Blume–Emery–Griffiths model on the trillium lattice, with J₁, K₁, h and D

The infinite trillium lattice has sites (2,1,−1), (0,0,0), (−1,2,1), (1,−1,2), repeated with periods (4,0,0), (0,4,0) and (0,0,4), with metric R² = x² + y² + z². Each site has a spin S = 0 or ±1, and H = Σ J SᵢSⱼ + Σ K Sᵢ²Sⱼ² + Σ D Sᵢ² − Σ h Sᵢ, counting each pair once, with couplings labelled by symmetry class.

class | R² | example | pairs per site
1 | 6 | (2,1,−1) to (0,0,0) | 3

Bound the ground-state energy per site, E₀, for (J₁, K₁, h, D) = (3, 1, 1, −1), (1, −1, 3, 1), (3, 1, 14, 1) and (3, 1, 11, 2).

With spatial averages M = ⟨S⟩, Q = ⟨S²⟩, C = ⟨SᵢSⱼ⟩ and X = ⟨Sᵢ²Sⱼ²⟩, the energy per site is E = 3J₁C₁ + 3K₁X₁ − hM + DQ. An inequality that holds in every state of a small cluster can be averaged over all the cluster's symmetry images. That makes it a linear constraint on these moments in any configuration, periodic or not. Below, a, b, c, … are the values on a cluster's sites, in order, and brackets give the classes of their pairs. Each step adds a constraint that the last optimum violates, and minimizes E again. The steps were picked from a wider search, with the final certificate known.

For (3, 1, 1, −1), E = −M − Q + 9C₁ + 3X₁. Term by term, E ≥ −11 at the moments (M, Q, C₁, X₁) = (1, 1, −1, 0).
On the pair a (2,1,−1), b (0,0,0) [in class 1], the integer N = a+b has ⟨N⟩ = 2M and ⟨N²⟩ = 2Q + 2C₁, so N(N−1) ≥ 0 gives L₁ = −M + Q + C₁ ≥ 0. It was −1 at the last optimum; now linear programming gives E ≥ −10 at (0, 1, −1, 0).
On the sites of L₁, ab + a²b² ≥ 0 in all 3² states, so L₂ = C₁ + X₁ ≥ 0. It was −1; now E ≥ −7 at (0, 1, −1, 1).
On the equilateral triangle a (−2,1,−1), b (0,0,0), c (−1,2,1) [all pairs in class 1], (a+b+c)(a+b+c+1) ≥ 0 gives L₃ = M + Q + 2C₁ ≥ 0. It was −1; now E ≥ −16/3 at (1/3, 1, −2/3, 2/3).
On the sites of L₁, −a² − b² + a²b² ≥ −1 in all 3² states, so L₄ = 1 − 2Q + X₁ ≥ 0. It was −1/3; now E ≥ −13/3 at (1/3, 1, −2/3, 1).
On the sites of L₃, (a+b+c)(a+b+c−1) ≥ 0 gives L₅ = −M + Q + 2C₁ ≥ 0. It was −2/3; now E ≥ −8/3 at (0, 2/3, −1/3, 1/3).
The certificate is E + 8/3 = (1/3)L₂ + (5/3)L₃ + (8/3)L₄ + (8/3)L₅, in which no term is negative. From above, a search of periodic cells suggests S = −1 where z ≡ 0 mod 3; S = +1 for 2; otherwise S = 0 (12-site cell). Per cell SᵢSⱼ sums to −12 over 36 pairs, which matches the optimum, so E₀ = −8/3.
Relative to the ordering energy (a uniformly random configuration’s energy minus this one’s), 2/3 + 8/3 = 10/3, the gap went 250%, 220%, 130%, 80%, 50%, 0, and dropping one constraint reopens it to 2.5% (L₂), 100% (L₃), 40% (L₄) or 50% (L₅). For general couplings the multipliers are (12K₁ + 2D − 3J₁)/3 on L₂, (6J₁ − 6K₁ − 3h − D)/6 on L₃, (3J₁ − 3K₁ − 2D)/3 on L₄ and (6J₁ − 6K₁ + 3h − D)/6 on L₅. Varying h alone, the proof holds for −13/3 ≤ h ≤ 13/3.

For (1, −1, 3, 1), E = −3M + Q + 3C₁ − 3X₁. With L₁ to L₅, E ≥ −5 at (1, 1, 0, 1).
On the sites of L₁, −a − b + a² + b² + ab − a²b² ≥ 0 in all 3² states, so L₆ = −2M + 2Q + C₁ − X₁ ≥ 0. It was −1; now E ≥ −4 at (1/3, 1, −1/3, 1).
The certificate is E + 4 = L₅ + L₆ + 2(1 − Q) + 2(1 − X₁). Take S = −1 where z ≡ 0 mod 3; otherwise S = +1 (12-site cell). Per cell SᵢSⱼ sums to −12 over 36 pairs, which matches the optimum, so E₀ = −4.
Relative to the ordering energy, −2/3 + 4 = 10/3, the gap went 30%, 0, and dropping one constraint reopens it to 12% (L₅) or 30% (L₆). As C₁ = −1/3 + (2/3)L₅ − (1/3)L₆ + (1/3)(1 − X₁), any configuration within ε of E₀ has −1/3 − (1/3)ε ≤ C₁ ≤ −1/3 + (2/3)ε.

For (3, 1, 14, 1), E = −14M + Q + 9C₁ + 3X₁. With L₁ to L₆, E ≥ −13/2 at (1/2, 1/2, 0, 0).
On the sites of L₃, (a+b+c−1)(a+b+c−2) ≥ 0 gives L₇ = 2 − 9M + 3Q + 6C₁ ≥ 0. It was −1; now E ≥ −31/6 at (5/6, 1/2, 2/3, 0).
On (0,0,0), (a)(a−1) ≥ 0 gives L₈ = −M + Q ≥ 0. It was −1/3; now E ≥ −5 at (1/2, 1/2, 1/6, 0).
On the sites of L₃, −a² − b² − c² + a²b² + a²c² + b²c² ≥ −1 in all 3³ states, so L₉ = 1 − 3Q + 3X₁ ≥ 0. It was −1/2; now E ≥ −14/3 at (2/3, 2/3, 1/3, 1/3).
The certificate is E + 14/3 = L₄ + (3/2)L₇ + (1/2)L₈ + (2/3)L₉. Take S = 0 where z ≡ 0 mod 3; otherwise S = +1 (12-site cell). Per cell SᵢSⱼ sums to 12 over 36 pairs, which matches the optimum, so E₀ = −14/3.
Relative to the ordering energy, 2 + 14/3 = 20/3, the gap went 28%, 7.5%, 5.0%, 0, and dropping one constraint reopens it to 5.0% (L₄), 13% (L₇) or 5.0% (L₉). Dropping just L₈ costs nothing. The simpler choice of S = +1 everywhere has moments (1, 1, 1, 1), so the certificate's nonzero terms are L₇ = 2 and L₉ = 1, and it lies (3/2)·2 + (2/3)·1 = 11/3 above the lower bound.

For (3, 1, 11, 2), E = −11M + 2Q + 9C₁ + 3X₁. With L₁ to L₉, E ≥ −3 at (1/3, 1/3, 0, 0).
The certificate is E + 3 = (5/4)L₅ + (13/12)L₇ + (5/6)L₉ + (1/2)X₁. Take S = +1 where z ≡ 0 mod 3; otherwise S = 0 (12-site cell). Per cell SᵢSⱼ sums to 0 over 36 pairs, which matches the optimum, so E₀ = −3.
Relative to the ordering energy, 8/3 + 3 = 17/3, dropping one constraint reopens the gap to 2.0% (L₅), 9.8% (L₇) or 4.9% (L₉). For general couplings the multipliers are (9J₁ − 2h)/4 on L₅, (2h − 3J₁)/12 on L₇, (3J₁ − 2D)/6 on L₉ and (6K₁ + 2D − 3J₁)/2 on X₁. Varying h alone, the proof holds for 9/2 ≤ h ≤ 27/2.

The searches whose results were kept took 0.3 s.